H₄³⁺ as a rectangle, lowest π state: a two-sided bound from Temple's inequality, with the next level bounded by Sturmians

An electron moves around these fixed nuclei, with positions (x, y, z) in bohr:
  1: charge 1 at (1.4, 1, 0)
  2: charge 1 at (1.4, −1, 0)
  3: charge 1 at (−1.4, 1, 0)
  4: charge 1 at (−1.4, −1, 0)
E is the lowest level that is odd in z. In atomic units, without the constant repulsion between the nuclei, H = −∇²/2 + V, where V is the sum over the nuclei of −(charge)/(distance from the nucleus). The lowest such state is χ = z times a positive function, as it has no nodes beyond those that its symmetry forces. Since ∇²χ = 0, ∇²(χf) = χΔf, where Δf = ∇²f + 2∇χ·∇f/χ.
A variational calculation with many Gaussians gives E ≈ −1.0753 (computed). It guides the search, but the proof does not rely on it. The task is to bound E from both sides, without a basis set. Proved bounds are rounded outwards at each step, and the window comes from the printed bounds.

Let E₁ be the next level among states that are odd in z and even in x and y, as the lowest one is. On these states (H − E)(H − E₁) ≥ 0, as no level lies between. For a trial state with mean ⟨H⟩ < E₁ and variance σ² = ⟨H²⟩ − ⟨H⟩², that gives
  ⟨H⟩ − σ²/(E₁ − ⟨H⟩) ≤ E ≤ ⟨H⟩ (Temple's inequality).
E₁ may be replaced by a proved lower bound that is still above ⟨H⟩, but not by a variational estimate, which is too high. So first bound E₁ from below.

Let T = (k² − ∇²)/2. By the Birman–Schwinger principle, H has as many levels below −k²/2 as −kT⁻¹V has eigenvalues above k. For one nucleus of charge Z, that operator's eigenvalues are Z/n, and its eigenfunctions are the Sturmians of shell n, which are hydrogen-like orbitals that all have the exponent k. Keep the shells n ≤ N on each nucleus, and raise its other eigenvalues to Z/(N + 1). In the inner product ⟨f|T|g⟩, that gives
  −kT⁻¹V ≤ C + F,
where the number C is the sum of Z/(N + 1) over the nuclei, and F is the sum of Z(1/n − 1/(N + 1)) times the projection on each shell that is kept. F has finite rank, so its eigenvalues are those of a small matrix of the Sturmians' overlaps. These are polynomials times exponentials, such as (1 + kR) exp(−kR) for two 1s Sturmians a distance R apart. If C plus F's second largest eigenvalue on these states is at most k, then E₁ ≥ −k²/2. Here are the smallest such k, rounded up, as shells are added:
  N | size of the matrix | C | k | F's two largest eigenvalues | −k²/2, rounded down
  2 | 1 | 1.333 | 1.34 | 0.294 and no other | −0.90
  3 | 4 | 1.000 | 1.15 | 0.601, 0.146 | −0.67
At k = 1.15, the condition was verified in interval arithmetic, which proves E₁ ≥ −0.67.

Terms that are alike share a coefficient, and are written as sums:
  Σ is over all the nuclei
  Σ_K is over the pairs (1, 2) and (3, 4), 2.0 apart
  Σ_M is over the pairs (1, 4) and (2, 3), 3.4 apart
Inside a sum, a is the electron's distance from the first nucleus and b from the second. So |∇a| = 1 and Δa = 4/a, and c = ∇a·∇b is the cosine of the angle between the directions to the two nuclei. Also r² = x² + y² + z².

Now take ψ = χP, with P a combination of Slater-like functions, so that Hψ = χ(VP − ΔP/2). The variance is the mean square of Hψ/ψ − ⟨H⟩, the deviation of the local energy. The tables of regions show where that is large, but do not steer the search. Each round scans a fixed list of functions, with exponents and constants sized from the variational calculation, skipping any that are nearly combinations of those in use. Of the candidates that do not raise ⟨H⟩ too far, it keeps the one that gives the least σ². The others shown are sampled afterwards, favouring a low σ² or ⟨H⟩ but leaving out near-ties with the one kept. These rounds are only computed, and the last state is then treated rigorously.

Using the computed E, draw an exponent at random near 0.9√(−2E), and round it. Start with equal orbitals on all the nuclei, P = Σ(exp(−1.3a)).
Then ⟨H⟩ ≈ −1.02 and σ² ≈ 0.13. Temple's correction is about 0.13/0.35 ≈ 0.37.

Round 1. The variance comes from these regions:
  region | probability | share of σ² | mean deviation there
  within 0.5 of a nucleus | 1% | 37% | 2.3
  in between | 90% | 62% | −0.01
  over 3 from every nucleus | 9% | 1% | −0.08
Some of the candidates have these Laplacians:
  f = Σ_K(exp(−0.65a − 0.65b)/(a + b)), Δf = Σ_K((−2.6/(a(a + b)) − 2.6/(b(a + b)) + 0.845(1 + c)/(a + b) − 4/(a(a + b)²) − 4/(b(a + b)²) + 2.6(1 + c)/(a + b)² + 4(1 + c)/(a + b)³) exp(−0.65a − 0.65b)).
  f = Σ_M(exp(−0.26a − 1.04b) + exp(−1.04a − 0.26b)), Δf = Σ_M((−1.04/a − 4.16/b + 0.0676(17 + 8c)) exp(−0.26a − 1.04b) + (−4.16/a − 1.04/b + 0.0676(17 + 8c)) exp(−1.04a − 0.26b)).
  f = Σ_M(exp(−0.65a − 0.65b)), Δf = Σ_M((−2.6/a − 2.6/b + 0.845(1 + c)) exp(−0.65a − 0.65b)).
  f = Σ_M(ab exp(−0.65a − 0.65b)), Δf = Σ_M((4a/b + 4b/a − 1.3a(3 + c) − 1.3b(3 + c) + 2c + 0.845ab(1 + c)) exp(−0.65a − 0.65b)).
With the coefficients that minimize σ² for each of the 86 candidates, the results include:
  function | its coefficient | ⟨H⟩ | σ²
  Σ_K(exp(−0.65a − 0.65b)/(a + b)) | no gain (meaning under about 1%)
  Σ_M(exp(−0.26a − 1.04b) + exp(−1.04a − 0.26b)) | −4.7 | −1.0746 | 0.00129
  Σ_M(exp(−0.65a − 0.65b)) | 20 | −1.0741 | 0.00211
  Σ_M(ab exp(−0.65a − 0.65b)) | 0.50 | −1.0179 | 0.0323
Keep Σ_M(exp(−0.26a − 1.04b) + exp(−1.04a − 0.26b)). Rounded, P = Σ(exp(−1.3a)) − 4.7 Σ_M(exp(−0.26a − 1.04b) + exp(−1.04a − 0.26b)).
Then ⟨H⟩ ≈ −1.0746 and σ² ≈ 0.0013. Temple's correction is about 0.0013/0.40 ≈ 0.0033.

Round 2. The variance comes from these regions:
  region | probability | share of σ² | mean deviation there
  within 0.5 of a nucleus | under 0.5% | 10% | 0.17
  in between | 88% | 87% | −0.002
  over 3 from every nucleus | 12% | 3% | 0.011
Some of the candidates have these Laplacians:
  f = Σ_M((a² − b²) exp(−2a) + (b² − a²) exp(−2b)), Δf = Σ_M((−16a + 8b²/a + 4a² − 4b² + 8bc) exp(−2a) + (8a²/b − 16b − 4a² + 8ac + 4b²) exp(−2b)).
  f = Σ_K((a + b) exp(−0.65a − 0.65b)), Δf = Σ_K((4/a − 2.6(a + b)/a + 4/b − 2.6(a + b)/b − 2.6(1 + c) + 0.845(1 + c)(a + b)) exp(−0.65a − 0.65b)).
  f = Σ_M(ab exp(−a − b)), Δf = Σ_M((4a/b + 4b/a − 6a − 6b + 2c + 2ab − 2ac − 2bc + 2abc) exp(−a − b)).
  f = Σ(a² exp(−2a)), Δf = Σ((10 − 16a + 4a²) exp(−2a)).
  f = Σ_K(ab exp(−a − b)), Δf = Σ_K((4a/b + 4b/a − 6a − 6b + 2c + 2ab − 2ac − 2bc + 2abc) exp(−a − b)).
  f = z² exp(−2√(5 + r²)), Δf = (6 + 4r²z²/(5 + r²) + 2r²z²/((5 + r²)√(5 + r²)) − 18z²/√(5 + r²)) exp(−2√(5 + r²)).
  f = x² exp(−1.3√(10 + r²))/(10 + r²), Δf = (2/(10 + r²) − 11.7x²/((10 + r²)√(10 + r²)) − 18x²/(10 + r²)² + 1.69r²x²/(10 + r²)² + 6.5r²x²/((10 + r²)²√(10 + r²)) + 8r²x²/(10 + r²)³) exp(−1.3√(10 + r²)).
With the coefficients that minimize σ² for each of the 85 candidates, the results include:
  function | its coefficient | ⟨H⟩ | σ²
  Σ_M((a² − b²) exp(−2a) + (b² − a²) exp(−2b)) | −0.011 | −1.07474 | 0.00123
  Σ_K((a + b) exp(−0.65a − 0.65b)) | −0.15 | −1.07471 | 7.98×10⁻⁴
  Σ_M(ab exp(−a − b)) | −3.4 | −1.07505 | 3.95×10⁻⁴
  Σ(a² exp(−2a)) | −0.33 | −1.07510 | 4.83×10⁻⁴
  Σ_K(ab exp(−a − b)) | −0.91 | −1.07514 | 4.10×10⁻⁴
  z² exp(−2√(5 + r²)) | −1.9 | −1.07465 | 0.00112
  x² exp(−1.3√(10 + r²))/(10 + r²) | −16 | −1.07483 | 0.00104
Keep Σ_M(ab exp(−a − b)). Rounded, P = Σ(exp(−1.3a)) − 7.5 Σ_M(exp(−0.26a − 1.04b) + exp(−1.04a − 0.26b)) − 3.4 Σ_M(ab exp(−a − b)).
Then ⟨H⟩ ≈ −1.07506 and σ² ≈ 3.9×10⁻⁴. Temple's correction is about 3.9×10⁻⁴/0.41 ≈ 9.5×10⁻⁴.
One more round finds a smaller σ², but it is below the search's preset floor on σ², so that state is not kept, and the search stops.

For the last state kept, integration with interval arithmetic on boxes, with separate bounds at the nuclei and far away, gives −1.075132 ≤ ⟨H⟩ ≤ −1.074978 and σ² ≤ 3.98×10⁻⁴. Temple's correction is at most 3.98×10⁻⁴/0.404 ≤ 9.86×10⁻⁴, which proves −1.076118 ≤ E ≤ −1.074978, a window of 0.0011.